The curvature of the energy in N for the Bose–Hubbard model on a square

The bonds ⟨ij⟩ are 1–2, 1–4, 2–3, 3–4. N bosons have H = −Σ t(bᵢ†bⱼ + bⱼ†bᵢ) + Σ U nᵢ(nᵢ − 1)/2. With E(N) the lowest eigenvalue, is G = E(N + 1) + E(N − 1) − 2E(N) positive?
  (a) N = 3; t = 2; U = 3
  (b) N = 3; t = 1; U = 12

Bounds are rounded outwards (lower ones down, upper ones up). Percentages come from the rounded numbers as printed.

(a) Take N = 2. Use the symmetric wavefunction ψ of the N positions, labelled by the sites' occupations. A hop from a site with n bosons then carries a factor n. No off-diagonal element is positive, so by Perron–Frobenius some ground state is nonnegative and has every symmetry. Up to the site permutations (1 2 3 4) and (1 3), the amplitudes (with their weights) are ψ₁ on 2000 (4), ψ₂ on 1100 (8), ψ₃ on 1010 (4). The weight w counts the configurations that share an amplitude, times N!/Π nᵢ!. H is symmetric for the squared norm Σ wψ², and ⟨H⟩ = Σ wψ(Hψ)/Σ wψ². On the amplitudes, H acts as
  (Hψ)₁ = 3ψ₁ − 8ψ₂
  (Hψ)₂ = −4ψ₁ − 4ψ₃
  (Hψ)₃ = −8ψ₂
For any positive ψ, the lowest level is a weighted average of the entry-by-entry ratios Hψ/ψ, as the overlap of ψ with that nonnegative ground state shows. So the least ratio is a lower bound (Barta), while ⟨H⟩ is an upper bound. ψ = (10, 13, 14) gives Hψ = (−74, −96, −104), with ratios of about −7.4, −7.38, −7.43. The least gives E(2) ≥ −52/7 ≥ −7.4286, and ⟨H⟩ = (−2960 − 9984 − 5824)/(400 + 1352 + 784) = −2346/317 ≤ −7.4006.

Take N = 3. The amplitudes (with their weights) are ψ₁ on 3000 (4), ψ₂ on 2100 (24), ψ₃ on 2010 (12), ψ₄ on 1110 (24). Now
  (Hψ)₁ = 9ψ₁ − 12ψ₂
  (Hψ)₂ = −2ψ₁ − ψ₂ − 2ψ₃ − 4ψ₄
  (Hψ)₃ = −4ψ₂ + 3ψ₃ − 8ψ₄
  (Hψ)₄ = −4ψ₂ − 4ψ₃ − 4ψ₄
ψ = (16, 25, 29, 35) gives Hψ = (−156, −255, −293, −356), with ratios of about −9.75, −10.2, −10.10, −10.17. The least gives E(3) ≥ −51/5 = −10.2, and ⟨H⟩ = (−9984 − 153000 − 101964 − 299040)/(1024 + 15000 + 10092 + 29400) ≤ −10.1590.

Take N = 4. The amplitudes (with their weights) are ψ₁ on 4000 (4), ψ₂ on 3100 (32), ψ₃ on 3010 (16), ψ₄ on 2200 (24), ψ₅ on 2110 (96), ψ₆ on 2101 (48), ψ₇ on 2020 (12), ψ₈ on 1111 (24). Now
  (Hψ)₁ = 18ψ₁ − 16ψ₂
  (Hψ)₂ = −2ψ₁ + 9ψ₂ − 2ψ₃ − 6ψ₄ − 6ψ₆
  (Hψ)₃ = −4ψ₂ + 9ψ₃ − 12ψ₅
  (Hψ)₄ = −8ψ₂ + 6ψ₄ − 8ψ₅
  (Hψ)₅ = −2ψ₃ − 2ψ₄ + 3ψ₅ − 6ψ₆ − 2ψ₇ − 4ψ₈
  (Hψ)₆ = −4ψ₂ − 12ψ₅ + 3ψ₆
  (Hψ)₇ = −16ψ₅ + 6ψ₇
  (Hψ)₈ = −16ψ₅
ψ = (8, 15, 18, 19, 27, 25, 24, 35) gives Hψ = (−96, −181, −222, −222, −331, −309, −288, −432), with ratios of about −12, −12.07, −12.33, −11.68, −12.26, −12.36, −12, −12.34. The least gives E(4) ≥ −12.36, and ⟨H⟩ = (−3072 − 86880 − 63936 − 101232 − 857952 − 370800 − 82944 − 362880)/(256 + 7200 + 5184 + 8664 + 69984 + 30000 + 6912 + 29400) ≤ −12.2442.

Hence G ≥ −12.36 − 7.4286 − 2·(−10.159) = 0.5294 and G ≤ −12.2442 − 7.4006 − 2·(−10.2) = 0.7552, a range of 34% of the uncertified numerical value 0.672. So G > 0, and at any chemical potential μ strictly between −2.7304 and −2.201, E − μN is lower at N = 3 than at 2 or 4.

(b) Take N = 2. Up to the site permutations (1 2 3 4) and (1 3), the amplitudes (with their weights) are ψ₁ on 2000 (4), ψ₂ on 1100 (8), ψ₃ on 1010 (4). Now
  (Hψ)₁ = 12ψ₁ − 4ψ₂
  (Hψ)₂ = −2ψ₁ − 2ψ₃
  (Hψ)₃ = −4ψ₂
ψ = (7, 25, 32) gives Hψ = (−16, −78, −100), with ratios of about −2.29, −3.12, −3.125. The least gives E(2) ≥ −25/8 = −3.125, and ⟨H⟩ = (−448 − 15600 − 12800)/(196 + 5000 + 4096) = −7212/2323 ≤ −3.1046.

Take N = 3. The amplitudes (with their weights) are ψ₁ on 3000 (4), ψ₂ on 2100 (24), ψ₃ on 2010 (12), ψ₄ on 1110 (24). Now
  (Hψ)₁ = 36ψ₁ − 6ψ₂
  (Hψ)₂ = −ψ₁ + 10ψ₂ − ψ₃ − 2ψ₄
  (Hψ)₃ = −2ψ₂ + 12ψ₃ − 4ψ₄
  (Hψ)₄ = −2ψ₂ − 2ψ₃ − 2ψ₄
ψ = (1, 5, 8, 27) gives Hψ = (6, −13, −22, −80), with ratios of about 6, −2.6, −2.75, −2.96. The least gives E(3) ≥ −80/27 ≥ −2.9630, and ⟨H⟩ = (24 − 1560 − 2112 − 51840)/(4 + 600 + 768 + 17496) ≤ −2.9408.

Take N = 4. The amplitudes (with their weights) are ψ₁ on 4000 (4), ψ₂ on 3100 (32), ψ₃ on 3010 (16), ψ₄ on 2200 (24), ψ₅ on 2110 (96), ψ₆ on 2101 (48), ψ₇ on 2020 (12), ψ₈ on 1111 (24). Now
  (Hψ)₁ = 72ψ₁ − 8ψ₂
  (Hψ)₂ = −ψ₁ + 36ψ₂ − ψ₃ − 3ψ₄ − 3ψ₆
  (Hψ)₃ = −2ψ₂ + 36ψ₃ − 6ψ₅
  (Hψ)₄ = −4ψ₂ + 24ψ₄ − 4ψ₅
  (Hψ)₅ = −ψ₃ − ψ₄ + 12ψ₅ − 3ψ₆ − ψ₇ − 2ψ₈
  (Hψ)₆ = −2ψ₂ − 6ψ₅ + 12ψ₆
  (Hψ)₇ = −8ψ₅ + 24ψ₇
  (Hψ)₈ = −8ψ₅
ψ = (1, 1, 1, 1, 5, 3, 2, 27) gives Hψ = (64, 22, 4, 0, −7, 4, 8, −40), with ratios of about 64, 22, 4, 0, −1.4, 1.33, 4, −1.48. The least gives E(4) ≥ −40/27 ≥ −1.4815, and ⟨H⟩ = (256 + 704 + 64 − 3360 + 576 + 192 − 25920)/(4 + 32 + 16 + 24 + 2400 + 432 + 48 + 17496) = −6872/5113 ≤ −1.3440.

Hence G ≥ −1.4815 − 3.125 − 2·(−2.9408) = 1.2751 and G ≤ −1.344 − 3.1046 − 2·(−2.963) = 1.4774, a range of 15% of the numerical value 1.374. So G > 0, and at any chemical potential μ strictly between 0.1842 and 1.4593, E − μN is lower at N = 3 than at 2 or 4.